First stop band for sound in a laminate of five layers

Longitudinal waves cross an infinite laminate of period 1, obeying −(p u′)′ = λ w u with λ = (2πν)². Its layers have thicknesses d = 0.4, 0.15, 0.05, 0.3 and 0.1, moduli p = 1, 10, 1, 20 and 10, and densities w = 3, 1, 12, 1 and 5. Bound the frequencies ν₁ and ν₂ at the edges of the first gap.

Bounds are rounded outwards (lower ones down, upper ones up). Percentages come from the printed numbers, and those after “at least” are rounded down.

The edges are the two lowest antiperiodic eigenvalues λⱼ = 1/xⱼ, and by Hadamard's theorem the period's transfer matrix has (2 + tr T)/4 = Π(1 − λxⱼ). A layer with r = d/p, m = wd and φ² = λrm multiplies (u, pu′) by [[cos φ, r sin φ/φ], [−λm sin φ/φ, cos φ]]. The running product T is a power series with exact rational coefficients, shown here cut short and rounded:

through layer | r | m | T₁₁ | T₁₂ | T₂₁ | T₂₂
1 | 0.4 | 1.2 | 1 − 0.24λ + 0.0096λ² | 0.4 − 0.032λ | −1.2λ + 0.096λ² | 1 − 0.24λ + 0.0096λ²
2 | 0.015 | 0.15 | 1 − 0.259125λ + 0.011317λ² | 0.415 − 0.036056λ | −1.35λ + 0.13341λ² | 1 − 0.301125λ + 0.014693λ²
3 | 0.05 | 0.6 | 1 − 0.341625λ + 0.022249λ² | 0.465 − 0.057587λ | −1.95λ + 0.31213λ² | 1 − 0.565125λ + 0.042125λ²
4 | 0.015 | 0.3 | 1 − 0.373125λ + 0.027723λ² | 0.48 − 0.067121λ | −2.25λ + 0.41923λ² | 1 − 0.706875λ + 0.060779λ²
5 | 0.01 | 0.5 | 1 − 0.398125λ + 0.032867λ² | 0.49 − 0.075398λ | −2.75λ + 0.61184λ² | 1 − 0.949375λ + 0.096307λ²

The full, unrounded product has
(2 + tr T)/4 ≈ 1 − 0.336875 λ + 0.0322937 λ² − 0.00121597 λ³ + 2.43586×10⁻⁵ λ⁴ − 3.02214×10⁻⁷ λ⁵ + …

The xⱼ are the Green's operator's eigenvalues, all positive, and Newton's identities give its traces sₙ = Σ xⱼⁿ:
s₁ = Σr Σm/4 = 0.49×2.75/4 = 0.336875
s₂ ≈ 0.336875 s₁ − 0.0322937 × 2 ≈ 0.0488974
s₃ ≈ 0.336875 s₂ − 0.0322937 s₁ + 0.00121597 × 3 ≈ 0.00924128
s₄ ≈ 0.336875 s₃ − 0.0322937 s₂ + 0.00121597 s₁ − 2.43586×10⁻⁵ × 4 ≈ 0.00184627
s₅ ≈ 0.336875 s₄ − 0.0322937 s₃ + 0.00121597 s₂ − 2.43586×10⁻⁵ s₁ + 3.02214×10⁻⁷ × 5 ≈ 0.000376290

Since x₁ ≤ s₁, ν₁ ≥ 0.274 (Lyapunov, Krein). The ratio sₙ/sₙ₋₁ bounds x₁ from below, being a weighted mean of the xⱼ. Likewise the roots of (s₃ − xs₂)(s₅ − xs₄) = (s₄ − xs₃)² are Ritz values, and bound x₁ and x₂ from below. From these s₂ to s₅, x² − 0.27431x + 0.014085 ≈ 0, so x₁ ≥ 0.20590 and x₂ ≥ 0.0684. Each leaves less of s₅ for the other: x₁⁵ + x₂⁵ ≤ s₅, with x₂ ≤ x₁, gives x₁ ≤ 0.20643 and x₂ ≤ 0.0910. The exact traces confirm all four. Without rounding, in terms of ν = 1/(2π√x), and ending at other traces, against a true gap of about 0.22284 (uncertified, from the roots of 2 + tr T):

last trace | ν₁ | ν₂ | share of the gap proved
1 | ≥ 0.274 | ≥ 0.387 | none
2 | [0.338, 0.418] | ≥ 0.402 | none
3 | [0.347, 0.367] | ≥ 0.432 | 29.2%
4 | [0.3495, 0.3541] | [0.468, 0.871] | 51.1%
5 | [0.35030, 0.35074] | [0.528, 0.609] | 79.5%
6 | [0.350406, 0.350437] | [0.562, 0.579] | 94.9%
7 | [0.3504149, 0.3504169] | [0.5711, 0.5742] | 99.0%
8 | [0.3504154, 0.3504156] | [0.57287, 0.57342] | 99.8%
9 | [0.3504154, 0.3504156] | [0.573186, 0.573281] | 99.97%

Nine traces take 37 ms and forbid 0.3504156 < ν < 0.573186, a band 48% as wide as its central frequency. By their upper bounds, the two edges supply at least 61% and 22% of s₁, and 94% and 4.9% of s₃. The travel time is Σ√(rm) ≈ 0.693 + 0.0474 + 0.173 + 0.0671 + 0.0707, so Bragg's condition gives ν ≈ 0.476, inside the gap.